A four-state model of the quadrupole moment Θ_zz of H₃PS, bounded by hand

H₃PS has P–S in that order along the threefold axis z, and one H in the yz plane. It has P–H = 1.43 Å, P–S = 1.95 Å and ∠HPS = 119°. Take the Coulomb Hamiltonian Ĥ of 10 electrons (24 more are frozen) in 8 orbitals: 3e⁴ 9a₁² 4e⁴ of Hartree–Fock (RHF) in cc-pVDZ, and the lowest 3 of the 4 virtual combinations closest to the STO-3G space. A is the quadrupole moment Θ_zz, ½Σq(3z² − r²) over all charges q, about the centre of nuclear charge (in ea₀²).

Keep only the RHF determinant Φ and the normalized parts 3e² → 5e² of ĤΦ, 3e → 5e of AΦ and 9a₁ 4e → 10a₁ 5e of ĤΦ. In that order, rounding defines a finite model. With rows separated by semicolons, the energy above Φ's, in 0.01 Eh, is
H = [0, 13, 0, 8; 13, 133, 4, 0; 0, 4, 74, 3; 8, 0, 3, 117],
and A = 0.97 + 0.1B, with
B = [0, 0, 38, 0; 0, 5, 36, 0; 38, 36, 2, 0; 0, 0, 0, 18].
Enclose ⟨B⟩ in the lowest eigenvector ψ of H, whose eigenvalue is E₀. Bounds are rounded outwards.

The bounds on s² and 2sΔ, and the second proof's energy U, are rounded up before they are used. Widths and the percentage come from the printed numbers.

Without its first row and column, H has Gershgorin discs that start at 133 − 4 = 129, 74 − 4 − 3 = 67 and 117 − 3 = 114. By interlacing, its second eigenvalue is at least β = 67. The discs of B give −72 ≤ B ≤ 76. A trial vector with mean energy U and variance σ² is within an angle of ψ whose sine s obeys s² ≤ σ²/(σ² + (β − U)²). If B has mean b and variance Δ² in it, splitting ψ along and across it gives b − 2sΔ − s²(b + 72) ≤ ⟨B⟩ ≤ b + 2sΔ + s²(76 − b).

Φ itself has U = b = 0, σ² = 13² + 8² = 233 and Δ² = 38² = 1444. So s² ≤ 233/(233 + 67²) ≈ 0.0494, 2sΔ ≤ 16.9, and ⟨B⟩ lies in [−21, 21].

First-order perturbation theory gives (1, −13/133, 0/74, −8/117), and 20 times that rounds to v = (20, −2, 0, −1). Then v·v = 405, Hv = (−34, −6, −11, 43) and Bv = (0, −10, 688, −18), so U = −711/405 ≈ −1.75556, σ² = 3162/405 − U² ≈ 4.7254, b = 38/405 ≈ 0.094 and Δ² = 473768/405 − b² ≈ 1170. So s² ≤ 4.7254/(4.7254 + 68.756²) ≈ 0.000999, 2sΔ ≤ 2.17, and ⟨B⟩ lies in [−2.2, 2.4].

Correcting each entry but the first by its residual over H_ii − U gives (20, −2 + 9.5/134.8, 11/75.8, −1 − 41.2/118.8), and 5 times that rounds to v = (100, −10, 1, −7). Then v·v = 10150, Hv = (−186, −26, 13, −16) and Bv = (38, −14, 3442, −126), so U = −18215/10150 ≈ −1.794581, σ² = 35697/10150 − U² ≈ 0.29642, b = 8264/10150 ≈ 0.814 and Δ² = 11864880/10150 − b² ≈ 1168. So s² ≤ 0.29642/(0.29642 + 68.795²) ≈ 6.27×10⁻⁵, 2sΔ ≤ 0.542, and ⟨B⟩ lies in [0.2, 1.4].

A second proof needs no gap. If H + λB − L is positive, its mean in ψ gives λ⟨B⟩ ≥ L − E₀ ≥ L − U, with U = −1.7945 from the last v. Each L is just under the lowest eigenvalue of H + λB, found numerically, at the best of 12 round λ of each sign. For λ = 0.01 and L = −1.7921 that matrix is [1.7921, 13, 0.38, 8; 13, 134.8421, 4.36, 0; 0.38, 4.36, 75.8121, 3; 8, 0, 3, 118.9721]. Eliminating from the last row up, exactly but shown rounded, leaves [1.25416, 13, 0.17827; 13, 134.8421, 4.36; 0.17827, 4.36, 75.73645], then [1.25374, 12.98974; 12.98974, 134.5911], and finally 1.25374 − 12.98974²/134.5911 ≈ 7×10⁻⁵. All pivots are positive, so ⟨B⟩ ≥ (−1.7921 + 1.7945)/0.01 = 0.24.

For λ = −0.01 and L = −1.8052 that matrix is [1.8052, 13, −0.38, 8; 13, 134.7552, 3.64, 0; −0.38, 3.64, 75.7852, 3; 8, 0, 3, 118.6252]. Eliminating from the last row up, exactly but shown rounded, leaves [1.26569, 13, −0.58232; 13, 134.7552, 3.64; −0.58232, 3.64, 75.70933], then [1.26121, 13.028; 13.028, 134.58019], and finally 1.26121 − 13.028²/134.58019 ≈ 4×10⁻⁵. All pivots are positive, so ⟨B⟩ ≤ (−1.8052 + 1.7945)/(−0.01) = 1.07.

The second proof's interval is 1.4 times narrower than the first proof's best. Together they put ⟨B⟩ in [0.24, 1.07], and this model's ⟨A⟩ in [0.994, 1.077] ea₀². Diagonalization (uncertified) gives E₀ = −1.7970, a second eigenvalue of 73.5 against β = 67, and ⟨B⟩ = 0.657, of whose size the width is 126%. With all ¹A′ states of these orbitals, ⟨A⟩ would be 1.10; the bounds cover neither the truncation nor the rounding.